Planar squeezing of a spin 15: bounds from sums of squares

How closely can a spin have both S_x = 16 and S_y = 0? The mean of (S_x − 16)² + 0.5 S_y² is that of H + 256. On the 31 states of S = 15, with [S_x, S_y] = iS_z,
H = S_x² + 0.5 S_y² − 32 S_x.
Bound the lowest eigenvalue E.

Bounds are rounded outwards (lower ones down, upper ones up). Gaps and percentages come from the printed numbers, unless stated otherwise.

A coherent state along the unit vector n has ⟨S_x²⟩ = 217.5 n_x² + 7.5, so ⟨H⟩ = 217.5 n_x² + 108.75 n_y² − 480 n_x + 11.25. At n = (1, 0, 0), E ≤ −251.25. At the unrounded minimum the curvatures of ⟨H⟩/S are 3.000 and 17.50, so harmonic fluctuations would lower its −251.250 by (√17.50 − √3.000)²/4, to −252.752 (uncertified). With m the projection on the unrounded best n, the states m = 14 and 13 lie 10.3 and 22.0 above m = 15, and |⟨15|H|13⟩| ≈ 5.21. Mixing m ≥ 13 gives E ≤ −252.423, m ≥ 11 gives E ≤ −252.572 and m ≥ 7 gives E ≤ −252.585.

Berezin–Lieb. H is an integral over coherent-state projectors, which resolve the identity, of a function found by S_x → 16 n_x and S_x² → 16·16.5 n_x² − 8. So E is at least that function's minimum on the sphere. The function is 264 n_x² + 132 n_y² − 512 n_x − 12. Completing squares, E ≥ −12 − 256²/264 ≥ −260.25.

Real squares. Adding 0.03 times the Casimir S_x² + S_y² + S_z² = 240 gives H + 7.2 = 1.03 S_x² + 0.53 S_y² + 0.03 S_z² − 32 S_x. Completing each square, E ≥ −7.2 − 16²/1.03 ≥ −255.75. Equality would need the sharp values S_x ≈ 15.5, S_y = 0 and S_z = 0, against ΔS_y ΔS_z ≥ |⟨S_x⟩|/2 ≈ 7.75.

Complex squares are positive too, and bring in the commutators:
A = 1.077 S_x − 15.895, A†A = 1.159929 S_x² − 34.23783 S_x + 252.651025,
B = 0.077 S_z − 0.21 iS_y, B†B = 0.0441 S_y² + 0.005929 S_z² − 0.01617 S_x.
With 0.077 times the Casimir,
H + 18.48 = 1.077 S_x² + 0.577 S_y² + 0.077 S_z² − 32 S_x = A†A/1.077 + B†B/0.077 + r S_y² − 15.895²/1.077,
where r = 0.577 − 0.21²/0.077 ≈ 0.0043 > 0. So E ≥ −18.48 − 15.895²/1.077 ≥ −253.07.

Diagonalization gives E ≤ −252.58553, which is about 1.34 below the best coherent state's −251.250. Gaps are shares of that 1.34. The ground state's unrounded moments give ⟨A†A/1.077⟩ ≈ 0.33, ⟨B†B/0.077⟩ ≈ 0.14 and ⟨r S_y²⟩ ≈ 0.016. The harmonic estimate is too low by 12%. The best sums of squares of polynomials of degree d in the spin give these bounds, beside the (uncertified) moments of their dual solutions. Each row has its own certificate, which isn't printed, so d = 1 can beat the rounded squares above.
d | operators | E ≥ | gap | ⟨S_x²⟩ | ⟨S_y²⟩ | ⟨S_z²⟩ | ⟨S_x⟩ | time
1 | 4 | −253.05578 | 35% | 217.26 | 2.71 | 20.03 | 14.74 | 30 ms
2 | 9 | −252.58570 | 0.013% | 221.14 | 3.64 | 15.22 | 14.86 | 60 ms
3 | 16 | −252.58554 | 0.00075% | 221.14 | 3.65 | 15.21 | 14.86 | 0.2 s
exact | – | −252.58554 | – | 221.14 | 3.65 | 15.21 | 14.86 | –

For other spins, with the linear terms multiplied by S/15, the energy, that scale and each method's gap are below. The row S = 15 uses the figures above, and the others unrounded ones.
S | E ≤ | scale | Berezin–Lieb | real squares | d = 1 | d = 2
7/2 | −13.18 | 0.177 | 1548% | 426% | 137% | ≤0.01%
15/2 | −62.41 | 0.543 | 811% | 291% | 65% | ≤0.01%
15 | −252.58 | 1.34 | 572% | 236% | 35% | 0.013%
30 | −1015.54 | 3.05 | 499% | 203% | 19% | ≤0.01%
60 | −4071.61 | 6.61 | 463% | 184% | 10% | ≤0.01%